Ground-state phase diagram of the Ising model on the Lieb lattice

The infinite Lieb lattice consists of the integer points (x, y) with no odd coordinate (type A) or one (type B), with metric R² = x² + y². Each site has a spin σ = ±1, and H = Σ J σᵢσⱼ, counting each pair once, with couplings labelled by symmetry class.

class | R² | example | pairs per site
1 | 1 | (0,0) to (1,0), A–B | 4/3
2 | 2 | (1,0) to (0,1), B–B | 4/3
3 | 4 | (0,0) to (2,0), A–A | 2/3
3″ | 4 | (0,1) to (2,1), B–B, no site at its midpoint | 2/3

Bound the ground-state energy per site, E₀, for all real J₁, J₂, J₃ and J₃″.

With spatial averages C = ⟨σᵢσⱼ⟩, the energy per site is E = (4/3)J₁C₁ + (4/3)J₂C₂ + (2/3)J₃C₃ + (2/3)J₃″C₃″. An inequality that holds in every state of a small cluster can be averaged over all the cluster's symmetry images. That makes it a linear constraint on these moments in any configuration, periodic or not. Below, a, b, c, … are the values on a cluster's sites, in order, and brackets give the classes of their pairs.

On the straight row a (0,0), b (1,0), c (2,0) [ab, bc in class 1; ac in 3], ⟨(a−b+c)²⟩ = 3 − 4C₁ + 2C₃ ≥ 1, as the sum is odd, so L₁ = 1 − 2C₁ + C₃ ≥ 0.
On the right triangle a (0,0), b (1,0), c (0,1) [ab, ac in 1; bc in 2], (b+c−a)² ≥ 1 gives L₂ = 1 − 2C₁ + C₂ ≥ 0.
On (1,0), (0,1), (2,1) [ab, ac in 2; bc in 3″], (b+c−a)² ≥ 1 gives L₃ = 1 − 2C₂ + C₃″ ≥ 0.
On the sites of L₃, (a+b+c)² ≥ 1 gives L₄ = 1 + 2C₂ + C₃″ ≥ 0.
On the sites of L₁, (a+b+c)² ≥ 1 gives L₅ = 1 + 2C₁ + C₃ ≥ 0.
On the sites of L₂, (a+b+c)² ≥ 1 gives L₆ = 1 + 2C₁ + C₂ ≥ 0.
On the rectangle a (2,0), b (2,1), c (0,1), d (0,0) [ab, cd in 1; da in 3; bc in 3″], one of a = b, b ≠ c, c = d, d = a must fail. Their failure rates obey 2(1 − C₁)/2 + (1 + C₃″)/2 + (1 − C₃)/2 ≥ 1, or L₇ = 2 − 2C₁ − C₃ + C₃″ ≥ 0.
On the rectangle a (2,0), b (0,0), c (0,1), d (2,1) [bc, da in 1; ab in 3; cd in 3″], one of a = b, b ≠ c, c ≠ d, d ≠ a must fail. Their failure rates obey (1 − C₃)/2 + 2(1 + C₁)/2 + (1 + C₃″)/2 ≥ 1, or L₈ = 2 + 2C₁ − C₃ + C₃″ ≥ 0.
On (0,0), (2,0), (0,1) [ac in 1; ab in 3; bc in a further class 4, with R² = 5], (b+c−a)² ≥ 1 gives 1 − C₁ − C₃ + C₄ ≥ 0. On a (0,0), b (1,0), c (0,1), d (2,1), e (1,2) [ab, ac in 1; bc, bd, ce, de in 2; be, cd in 3″; ad, ae in 4], ⟨(b+c+d+e−a)²⟩ = 5 − 4C₁ + 8C₂ + 4C₃″ − 4C₄ ≥ 1, so 1 − C₁ + 2C₂ + C₃″ − C₄ ≥ 0. Adding these two cancels C₄ and leaves L₉ = 2 − 2C₁ + 2C₂ − C₃ + C₃″ ≥ 0.
On (0,0), (2,0), (0,1) [ac in 1; ab in 3; bc in 4], (a−b+c)² ≥ 1 gives 1 + C₁ − C₃ − C₄ ≥ 0. On a (0,0), b (1,0), c (0,1), d (2,1), e (1,2) [ab, ac in 1; bc, bd, ce, de in 2; be, cd in 3″; ad, ae in 4], ⟨(a+b+c+d+e)²⟩ = 5 + 4C₁ + 8C₂ + 4C₃″ + 4C₄ ≥ 1, so 1 + C₁ + 2C₂ + C₃″ + C₄ ≥ 0. Adding these two cancels C₄ and leaves L₁₀ = 2 + 2C₁ + 2C₂ − C₃ + C₃″ ≥ 0.

These, with the obvious 1 − C₃ ≥ 0 and 1 − C₃″ ≥ 0, enclose a polytope with 11 vertices. As E is linear, its least value at a vertex bounds E₀ from below.

vertex | k with Lₖ = 0 | C₁ | C₂ | C₃ | C₃″ | E
I | 1, 2, 3, 7 | 1 | 1 | 1 | 1 | (4J₁ + 4J₂ + 2J₃ + 2J₃″)/3
II | 2, 4, 6, 9, 10 | 0 | −1 | 1 | 1 | (2J₃ + 2J₃″ − 4J₂)/3
III | 3, 5, 6, 8 | −1 | 1 | 1 | 1 | (4J₂ + 2J₃ + 2J₃″ − 4J₁)/3
IV | 2, 7, 9 | 1/2 | 0 | 1 | 0 | (2J₁ + 2J₃)/3
V | 1, 3, 5 | 0 | 1 | −1 | 1 | (4J₂ − 2J₃ + 2J₃″)/3
VI | 3, 4, 7, 8, 9, 10 | 0 | 0 | 1 | −1 | (2J₃ − 2J₃″)/3
VII | 1, 3, 4, 5 | 0 | 0 | −1 | −1 | (−2J₃ − 2J₃″)/3
VIII | 1, 2, 4, 5, 6 | 0 | −1 | −1 | 1 | (2J₃″ − 4J₂ − 2J₃)/3
IX | 6, 8, 10 | −1/2 | 0 | 1 | 0 | (2J₃ − 2J₁)/3
X | 1, 2, 3, 4, 7, 9 | 1/2 | 0 | 0 | −1 | (2J₁ − 2J₃″)/3
XI | 3, 4, 5, 6, 8, 10 | −1/2 | 0 | 0 | −1 | (−2J₁ − 2J₃″)/3

Periodic structures realize these:
I: σ = +1 everywhere.
II: σ = +1 only where y ≡ 1 mod 2 (3-site cell).
III: σ = +1 on type A and σ = −1 on type B.
IV: σ = −1 only at (0,1), with periods (2,2), (2,−2) (6-site √2×√2 cell).
V: σ = +1 only where x + y ≡ 0 mod 4 (6-site √2×√2 cell).
VI: σ = −1 only where x + y ≡ 1 mod 4 (6-site √2×√2 cell).
VII: σ = −1 only where x + y ≡ 0, 1 mod 4 (6-site √2×√2 cell).
VIII: σ = −1 only at (0,0), (0,1), (0,3), with periods (2,2), (2,−2) (6-site √2×√2 cell).
IX: σ = −1 only at (1,0), (0,1), (0,3), with periods (2,2), (2,−2) (6-site √2×√2 cell).
X: σ = −1 only at (0,0), (1,0), (0,1), (0,2), (3,2), (0,3), with periods (4,0), (0,4) (12-site 2×2 cell).
XI: σ = −1 only at (0,0), (1,0), (2,1), (0,2), (3,2), (2,3), with periods (4,0), (0,4) (12-site 2×2 cell).

As all 11 are realized, the bound is always exact. A realized vertex is a ground state wherever no adjacent vertex (in brackets) is lower, for example:
IX: J₁ + J₃″ ≥ 2J₂ (II), 2J₂ + J₃″ ≥ J₁ (III), J₁ ≥ J₃″ (VI), J₃ + J₃″ ≤ 0 (XI).
X: J₁ + 2J₂ + J₃ + 2J₃″ ≥ 0 (I), J₃ + 2J₃″ ≥ J₁ + 2J₂ (II), J₃ + J₃″ ≥ 0 (IV), J₃ ≥ J₁ (VI), J₁ + J₃ ≤ 0 (VII), 2J₃″ ≥ J₁ + 2J₂ + J₃ (VIII).
XI: J₁ + J₃ + 2J₃″ ≥ 2J₂ (II), 2J₂ + J₃ + 2J₃″ ≥ J₁ (III), J₁ + J₃ ≥ 0 (VI), J₁ ≥ J₃ (VII), J₁ + 2J₃″ ≥ 2J₂ + J₃ (VIII), J₃ + J₃″ ≥ 0 (IX).

The last table starts from the box in which each moment has its own range, and admits the Lₖ by cluster size. It counts the region's vertices and those that a structure realizes. The searches whose results were kept took 0.3 s.

inequalities | vertices | realized | relative volume
none | 16 | 2 | 5.82
up to 3 sites | 10 | 8 | 1.03
up to 4 sites | 11 | 9 | 1.01
up to 5 sites | 11 | 11 | 1.00